Local energies for the spin-3/2 XXZ model on a star with three arms

The bonds ⟨ij⟩ are 1–2, 1–3, 1–4. H = Σ J [SᵢˣSⱼˣ + SᵢʸSⱼʸ + Δ SᵢᶻSⱼᶻ], in the sector whose total Sᶻ is N below its maximum. Enclose the lowest eigenvalue E₀ for
  (a) N = 3; J = 4; Δ = −2
  (b) N = 3; J = 4; Δ = 1

Bounds are rounded outwards (lower ones down, upper ones up). Percentages come from the rounded numbers as printed.

(a) Turn site 1 by π about z, which reverses the sign of the transverse terms (Marshall). Label each site by its number m of steps down from Sᶻ = 3/2, and write each coefficient as ψ times the root of the product of the binomial coefficients C(3, m). No off-diagonal element is positive, so by Perron–Frobenius some ground state is nonnegative and has every symmetry. Up to the site permutations (2 3 4) and (2 3), the amplitudes (with their weights) are ψ₁ on 3000 (1), ψ₂ on 2100 (27), ψ₃ on 1200 (27), ψ₄ on 1110 (81), ψ₅ on 0300 (3), ψ₆ on 0210 (54), ψ₇ on 0111 (27). The weight w counts the configurations that share an amplitude, times that product. H is symmetric for the squared norm Σ wψ², and ⟨H⟩ = Σ wψ(Hψ)/Σ wψ². On the amplitudes, H acts as
  (Hψ)₁ = 54ψ₁ − 54ψ₂
  (Hψ)₂ = −2ψ₁ + 14ψ₂ − 8ψ₃ − 24ψ₄
  (Hψ)₃ = −8ψ₂ − 10ψ₃ − 2ψ₅ − 12ψ₆
  (Hψ)₄ = −8ψ₂ − 10ψ₄ − 8ψ₆ − 6ψ₇
  (Hψ)₅ = −18ψ₃ − 18ψ₅
  (Hψ)₆ = −6ψ₃ − 12ψ₄ − 18ψ₆
  (Hψ)₇ = −18ψ₄ − 18ψ₇
The row sums are 0, −20, −32, −32, −36, −36, −36, so E₀ ≥ −36 (Gershgorin).

For any positive ψ, the lowest level is a weighted average of the entry-by-entry ratios Hψ/ψ, as the overlap of ψ with that nonnegative ground state shows. So the least ratio is a lower bound (Barta), while ⟨H⟩ is an upper bound. ψ = (3, 4, 5, 5, 6, 6, 6) gives Hψ = (−54, −110, −166, −166, −198, −198, −198), with ratios −18, −27.5, −33.2, −33.2, −33, −33, −33. The least gives E₀ ≥ −166/5 = −33.2, and ⟨H⟩ = (−162 − 11880 − 22410 − 67230 − 3564 − 64152 − 32076)/(9 + 432 + 675 + 2025 + 108 + 1944 + 972) ≤ −32.6802.

ψ = (7, 10, 14, 14, 17, 17, 17) gives Hψ = (−162, −322, −458, −458, −558, −558, −558), with ratios of about −23.14, −32.2, −32.71, −32.71, −32.82, −32.82, −32.82. The least gives E₀ ≥ −558/17 ≥ −32.8236, and ⟨H⟩ = (−1134 − 86940 − 173124 − 519372 − 28458 − 512244 − 256122)/(49 + 2700 + 5292 + 15876 + 867 + 15606 + 7803) ≤ −32.7307.

ψ = (12, 19, 27, 27, 33, 33, 33) gives Hψ = (−378, −622, −884, −884, −1080, −1080, −1080), with ratios of about −31.5, −32.74, −32.74, −32.74, −32.73, −32.73, −32.73. The least gives E₀ ≥ −884/27 ≥ −32.7408, and ⟨H⟩ = (−4536 − 319086 − 644436 − 1933308 − 106920 − 1924560 − 962280)/(144 + 9747 + 19683 + 59049 + 3267 + 58806 + 29403) ≤ −32.7326.

Hence −32.7408 ≤ E₀ ≤ −32.7326, a gap of 0.056% of the trial energy's depth below the best unsymmetrized configuration (at −18). Numerically (uncertified) E₀ ≈ −32.73271, so the lower bound has 99% of the slack.

(b) Now
  (Hψ)₁ = −27ψ₁ − 54ψ₂
  (Hψ)₂ = −2ψ₁ − 7ψ₂ − 8ψ₃ − 24ψ₄
  (Hψ)₃ = −8ψ₂ + 5ψ₃ − 2ψ₅ − 12ψ₆
  (Hψ)₄ = −8ψ₂ + 5ψ₄ − 8ψ₆ − 6ψ₇
  (Hψ)₅ = −18ψ₃ + 9ψ₅
  (Hψ)₆ = −6ψ₃ − 12ψ₄ + 9ψ₆
  (Hψ)₇ = −18ψ₄ + 9ψ₇
The row sums are −81, −41, −17, −17, −9, −9, −9, so E₀ ≥ −81.

ψ = (3, 1, 1, 1, 1, 1, 1) gives Hψ = (−135, −45, −17, −17, −9, −9, −9), with ratios −45, −45, −17, −17, −9, −9, −9. The least gives E₀ ≥ −45, and ⟨H⟩ = (−405 − 1215 − 459 − 1377 − 27 − 486 − 243)/(9 + 27 + 27 + 81 + 3 + 54 + 27) = −351/19 ≤ −18.4736.

ψ = (20, 3, 1, 1, 1, 1, 1) gives Hψ = (−702, −93, −33, −33, −9, −9, −9), with ratios −35.1, −31, −33, −33, −9, −9, −9. The least gives E₀ ≥ −351/10 = −35.1, and ⟨H⟩ = (−14040 − 7533 − 891 − 2673 − 27 − 486 − 243)/(400 + 243 + 27 + 81 + 3 + 54 + 27) ≤ −31.0095.

ψ = (60, 7, 2, 2, 1, 1, 1) gives Hψ = (−1998, −233, −60, −60, −27, −27, −27), with ratios of about −33.3, −33.29, −30, −30, −27, −27, −27. The least gives E₀ ≥ −333/10 = −33.3, and ⟨H⟩ = (−119880 − 44037 − 3240 − 9720 − 81 − 1458 − 729)/(3600 + 1323 + 108 + 324 + 3 + 54 + 27) ≤ −32.9371.

Hence −33.3 ≤ E₀ ≤ −32.9371, a gap of 6.1% of the trial energy's depth below the best unsymmetrized configuration (at −27). Numerically E₀ ≈ −33.0000, so the lower bound has 83% of the slack.